Frustrating spins 1 on a vertex-sharing pair of tetrahedra

All 7 sites have spin s = 1. H = Σ J Sᵢ·Sⱼ over 12 bonds:
J = 2 on 4–5, 4–6, 4–7
J = 1 on 1–2, 1–4, 2–3, 3–4
J = x on 1–3, 2–4, 5–6, 5–7, 6–7
As x rises from 0, bound the first point x* at which the ground state's total spin changes.

Bounds are rounded outwards (lower ones down, upper ones up), and the intercepts and slopes of the states' lines are rounded up. Percentages come from the printed bounds.

Write H = A + xB. For x ≤ 0, Lieb–Mattis applies to the sublattices {1,3,5,6,7} and {2,4}, of spins 5×1 = 5 and 2×1 = 2, so S = 3. Let E be the lowest energy with S = 3, and F that of the other 7 sectors. Certified diagonalization (<0.1 s) gives, at x = 0:
S | multiplets | energy ≥ | slope ⟨B⟩ ≤
0 | 36 | −7.842 | 1.164
1 | 91 | −9.829 | 4.154
2 | 105 | −11.129 | 4.537
3 | 84 | −12.538 | 4.798
4 | 49 | −10.629 | 4.096
5 | 21 | −7.799 | 3.333
6 | 6 | 0.197 | 4.244
The one sector left out has energy ≥ 9.999.

Split B into solvable pieces, with S(…) summing spins:
  0.5 S(5,6,7)² ≥ 0
  S₁·S₃ ≥ −1×(1 + 1) = −2
  S₂·S₄ ≥ −1×(1 + 1) = −2
Subtract the squares' s(s+1) terms, 1.5×2 = 3. So B ≥ −2 − 2 − 3 = −7. By Weyl, F ≥ −11.129 − 7x while E's state at x = 0 gives E ≤ −12.537 + 4.798x, so x* ≥ 1.408/11.798 ≥ 0.119.

E and F are concave, so they lie above their chords and below their states' lines ⟨A⟩ + x⟨B⟩. The spin holds while one of E's lines is under F's chords, and has changed once one of F's lines is under E's chords. A coarse scan first finds the spin changed at x = 1, so start there.
x = 1: E ≥ −7.856 with line −7.834 − 0.021x, and F ≥ −9.001 (S = 0) with line −5.999 − 3x.
  −12.537 + 4.798x minus F's chord is −1.408 at 0 and 1.262 at 1, so x* ≥ 1×1.408/2.67 ≥ 0.52.
  −5.999 − 3x minus E's chord is 6.539 at 0 and −1.143 at 1, so x* ≤ 1×6.539/7.682 ≤ 0.86.
x = 0.7: E ≥ −9.229 with line −12.473 + 4.636x, and F ≥ −9.273 (S = 2) with line −10.426 + 1.649x.
  −12.473 + 4.636x minus F's chord is −1.344 at 0 and 0.0452 at 0.7, so x* ≥ 0.7×1.344/1.3892 ≥ 0.6772.
  −10.426 + 1.649x minus E's chord is 2.112 at 0 and −0.0427 at 0.7, so x* ≤ 0.7×2.112/2.1547 ≤ 0.6862.
x = 0.68: E ≥ −9.3215 with line −12.4779 + 4.642x, and F ≥ −9.3056 (S = 2) with line −10.431 + 1.6551x.
  [0, 0.68] is safe: at worst, at 0.68, −9.321 < −9.306.
  −12.4779 + 4.642x minus F's chord is −0.01574 at 0.68 and 0.0445 at 0.7, so x* ≥ 0.68 + 0.02×0.01574/0.06024 ≥ 0.6852.
  −10.431 + 1.6551x minus E's chord is 0.015968 at 0.68 and −0.04343 at 0.7, so x* ≤ 0.68 + 0.02×0.015968/0.059398 ≤ 0.6854.

So 0.6852 ≤ x* ≤ 0.6854. The width is 0.029% of the lower end, and Weyl's bound reached 17% of that end. To first order in x, S = 0 would cross at (−7.842 + 12.538)/(4.798 − 1.164) ≈ 1.29. Classical spins start to cant near 0.667. Further diagonalization finds a ground state with S = 2 at x = 0.687; S = 0 or 1 (tied to rounding) at x = 1; S = 1 at x = 1.5; S = 0 or 1 (tied to rounding) at x = 2; S = 0 at x = 3, 5 and 10.